Lower bounds from spin-reflection positivity for a C₉H₉ non-Kekulé triradical with one square in the Pariser–Parr–Pople model

The molecule is C₉H₉, with the SMILES [CH2]C([CH2])=CC1=CC([CH2])=C1. Its nine carbons, numbered in that order, have one π orbital each, and the nine bonds are 1–2–3, 4–5–6–7–8, 2–4, 5–9 and 7–9. The Hamiltonian is H = −t Σ hᵢⱼ + U Σ nᵢ↑nᵢ↓ + Σ Vᵢⱼ(nᵢ − 1)(nⱼ − 1), where hᵢⱼ = Σσ (c†ᵢσ cⱼσ + h.c.) hops along a bond. Here t = 2.4 eV and U = 11.26 eV. The geometry is idealized as flat, with bonds of 1.4 Å, regular rings, radial bonds from the rings and 120° angles in the chains; 1–2–4–5 and 2–4–5–9 are trans. The last sum has each pair of atoms once. At r Å apart, Vᵢⱼ is Ohno's form U/√(1 + (Ur/14.4)²) rounded to 0.01 eV, which at the shortest distances gives 7.59 eV at 1.40 Å, 6.11 eV at 1.98 Å and 5.25 eV at 2.425 Å.

E(M) is the lowest energy of this finite lattice model with nine π electrons and Sᶻ = M, that is, with total spin at least M. We certify these energies and the spin gap.

Bounds are rounded outwards (lower ones down, upper ones up), unless marked ≈. Differences and percentages come from the printed numbers, and errors marked < are rounded up.

Atoms 1, 3, 4, 6, 8 and 9 form one sublattice, against three in the other, and we start from half the difference, M = 3/2. Exchange particles and holes for the down spins, with a sign on one sublattice. A state becomes an 84×84 matrix W, indexed by the occupations a of six up electrons and b of six down holes. H acts as L(W) = TW + WT + D∘W, where T is the spinless hopping, ∘ multiplies entries, and D(a, b) = ½Σᵢⱼ Vᵢⱼ(aᵢ − bᵢ)(aⱼ − bⱼ) with Vᵢᵢ = 11.26 eV. Moving one electron from atom 1 to 2 costs D = 11.26 − 7.59 = 3.67 eV. The matrix V has no eigenvalue below 1.84 eV, so the cross term −a·Vb is minus a Gram matrix.

Replacing a Hermitian W by |W| can't raise that term and changes no other, so some lowest state has W₀ ⪰ 0 (Lieb). If W ≻ 0 and L(W) ⪰ eW, then E(3/2) tr(W₀W) = tr(W₀L(W)) ≥ e tr(W₀W). This matrix form of Barta's bound needs only 84×84 factorizations for 7,056 amplitudes. The Hückel levels are ±5.492, ±4.157, ±2.098 and 0 (three times) eV. W = 1 has L(W) = 2T, so the lowest six give e ≈ 2×(−11.747) = −23.494 eV. The best determinant found gives −16.16832 eV and a converged Lanczos vector −16.87542 eV. Errors below are measured from the latter, as shares of the correlation energy between the two, 0.70710 eV.

The matrix exp(−βT) is a projected spin-density-wave state, and multiplying its entries by exp(−gD), a Jastrow factor, keeps it positive (β and g are in 1/eV). With tr W² = 1 and δ = 10⁻⁷ added to the diagonal, the largest e and the Rayleigh quotient bracket E(3/2) (a dash is below −100):

β | g = 0 | g = 0.02 | g = 0.05 | g = 0.07 | g = 0.1
0.3 | [−25.9, −14.9] | [−18.9, −14.8] | [−18.2, −14.4] | [−18.4, −14.0] | [−18.7, −13.4]
0.5 | [–, −15.7] | [−56, −15.97] | [−19.9, −16.03] | [−17.61, −15.95] | [−17.87, −15.6]
0.7 | [–, −15.7] | [−90, −16.12] | [−28, −16.42] | [−19.0, −16.48] | [−18.0, −16.38]
1.5 | [–, −15.3] | [–, −15.90] | [−46, −16.44] | [−35, −16.64] | [−26.9, −16.74]
3 | [–, −15.2] | [–, −15.7] | [−70, −16.36] | [−51, −16.58] | [−48, −16.71]
10 | [–, −15.2] | [–, −15.7] | [–, −16.35] | [–, −16.58] | [–, −16.71]

The best lower bound here, at β = 0.5 and g = 0.07, errs by 104%, and the best upper bound, at β = 1.5 and g = 0.1, by 19%. The latter state's own lower bound is worse than that of W = 1. Lanczos vectors grown from W = 1 needn't be positive, so δ is tuned for their lower bounds.

steps | least eigenvalue of W | δ | E(3/2) ≥ | error | E(3/2) ≤ | error
4 | −0.04 | 0.1 | −18.78 | 269% | −14.479 | 339%
8 | −0.03 | 0.1 | −17.79 | 129% | −16.694 | 26%
12 | −0.003 | 0.03 | −18.13 | 177% | −16.8724 | 0.43%
16 | −2×10⁻⁴ | 0.001 | −17.32 | 63% | −16.87522 | 0.028%
24 | −10⁻⁵ | 3×10⁻⁴ | −16.903 | 3.9% | −16.87542 | <0.002%

After 74 Lanczos steps, W's eigenvalues begin 0.951, 0.188, 0.133, 0.118 and 0.086. With δ = 10⁻⁷ it proves −16.87544 ≤ E(3/2) ≤ −16.87542 eV, in 0.08 s. Other sectors go the same way.

M | size of W | free electrons | E(M) ≥ | E(M) ≤ | E(M) − E(M − 1)
1/2 | 126 | −23.494 | −16.8755 | −16.8754 | –
3/2 | 84 | −23.494 | −16.8755 | −16.8754 | [−0.0001, 0.0001]
5/2 | 36 | −19.298 | −13.8016 | −13.8015 | [3.0738, 3.0740]
7/2 | 9 | −10.984 | −7.7466 | −7.7465 | [6.0549, 6.0551]
9/2 | 1 | 0.000 | 0.0000 | 0.0000 | [7.7465, 7.7466]

So E(3/2) belongs to a quartet, no state lies more than 0.0001 eV below it, and the lowest state of higher spin is 3.0738 to 3.0740 eV above it, against 4.196 eV for free electrons.